Levels of the one-dimensional well e^(−x²) + x²e^(−2x²), from integrals of the potential

On the whole line, H = −d²/dx² − g v(x), with v = e^(−x²) + x²e^(−2x²). Write its levels as −κ², with κ₁ > κ₂ > …. Bound κ₁ for g = 0.25, 0.8, 2, 4, 8 and 20, using only integrals of v and its derivatives. Relative errors are in brackets.

Bounds are rounded outwards (lower ones down, upper ones up). Percentages come from the printed numbers.

The Faddeev–Zakharov trace identities say that Σκ = I₁ + m₀, Σκ³ = I₃ − 3m₂, Σκ⁵ = I₅ + 5m₄ and Σκ⁷ = I₇ − 7m₆. The I are the Korteweg–de Vries integrals below, and mₙ = −∫₀^∞ kⁿ ln|t(k)| dk/π, where t is the transmission amplitude. Since |t| ≤ 1, the mₙ are moments of a positive measure, and dropping them gives bounds that alternate in direction.

Here v′ = (2x − 4x³)e^(−2x²) − 2x e^(−x²) and v″ = (4x² − 2)e^(−x²) + (2 − 20x² + 16x⁴)e^(−2x²). Over the whole line, and enclosed in interval arithmetic,
∫v = √π + √2 √π/8 ≈ 2.0857824
∫v² = 3√π/128 + √2 √π/2 + √3 √π/9 ≈ 1.635965
∫v³ = 3√π/16 + √3 √π/3 + 5√6 √π/3456 + 9√5 √π/500 ≈ 1.433283
∫v⁴ ≈ 1.309396
∫v′² = (7 + 32√2)√π/64 ≈ 1.447176
∫vv′² ≈ 0.7720801
∫v″² = (1539 − 512√3 + 1296√2)√π/864 ≈ 5.097878

I₁ = (1/4)∫gv ≈ 0.5214456g
I₃ = (3/16)∫g²v² ≈ 0.3067434g²
I₅ = (5/32)∫(g³v³ − g²v′²/2) ≈ 0.2239505g³ − 0.1130606g²
I₇ = (35/256)∫(g⁴v⁴ − 2g³vv′² + g²v″²/5) ≈ 0.1790190g⁴ − 0.2111157g³ + 0.1393951g²

For g ≤ 2 there is exactly one level: I₁ > 0 requires one, a wall at x = 0 removes at most one, and a validated node count finds none on either side of it. So κ₁ lies above I₁ and I₅^(1/5) (if I₅ > 0), and below I₃^(1/3) and I₇^(1/7). Cauchy–Schwarz does better: m₂² ≤ m₀m₄ raises the lower bound, and m₄² ≤ m₂m₆ lowers the upper one. Errors are measured from the middle of the node count's interval.
- g = 0.25: the four integrals are about 0.130361, 0.0191715, −0.00356706 and 0.00611280. So κ₁ is above 0.130 (41%), and below 0.268 (22%) and 0.483 (120%). Cauchy–Schwarz leaves 0.163 (26%) to 0.254 (16%), and node counting gives 0.2196 < κ₁ < 0.2197.
- g = 0.8: the four integrals are about 0.417156, 0.196316, 0.0423039 and 0.0544478. So κ₁ is above 0.417 (26%) and 0.531 (5.3%), and below 0.582 (3.8%) and 0.660 (18%). Cauchy–Schwarz leaves 0.544 (3.0%) to 0.573 (2.2%), and node counting gives 0.5605 < κ₁ < 0.5606.
- g = 2: the four integrals are about 1.04289, 1.22697, 1.33936 and 1.73296. So κ₁ is above 1.042 (2.3%) and 1.0601 (0.63%), and below 1.0706 (0.36%) and 1.082 (1.4%). Cauchy–Schwarz leaves 1.0630 (0.36%) to 1.06730 (0.047%), and node counting gives 1.066801 < κ₁ < 1.066802.

With any number of levels, κ₁³ ≤ I₃, κ₁⁷ ≤ I₇ and κ₁² ≥ I₅/I₃. If κ₁³ has to exceed I₃/2, then κ₁⁵ + (I₃ − κ₁³)^(5/3) ≥ I₅ is stronger.
- g = 4: the four integrals are about 2.08578, 4.90789, 12.5239 and 34.5478. So κ₁ is below 1.700 (2.6%) and 1.6588 (0.096%), and above 1.597 (3.6%) and 1.6521 (0.31%). As I₁ exceeds the best upper bound, there are at least two levels. Node counting gives 1.65720 < κ₁ < 1.65721, and numerically κ ≈ 1.657 and 0.6509, whose cubes make up 98% of I₃.
- g = 8: the four integrals are about 4.17156, 19.6316, 107.427 and 634.092. So κ₁ is below 2.70 (8.0%) and 2.514 (0.60%), and above 2.33 (6.8%) and 2.4970 (0.081%). As I₁ exceeds the best upper bound, there are at least two levels. Node counting gives 2.49901 < κ₁ < 2.49902, and numerically κ ≈ 2.499, 1.586 and 0.1790, whose cubes make up 99.8% of I₃.
- g = 20: the four integrals are about 10.4289, 122.697, 1746.38 and 27009.9. So κ₁ is below 4.97 (19%) and 4.30 (3.2%), and above 3.77 (9.6%). As I₁ exceeds twice the best upper bound, there are at least three levels. Node counting gives 4.168 < κ₁ < 4.169, and numerically κ ≈ 4.168, 3.362, 2.256 and 0.8911, whose cubes make up 99.9% of I₃.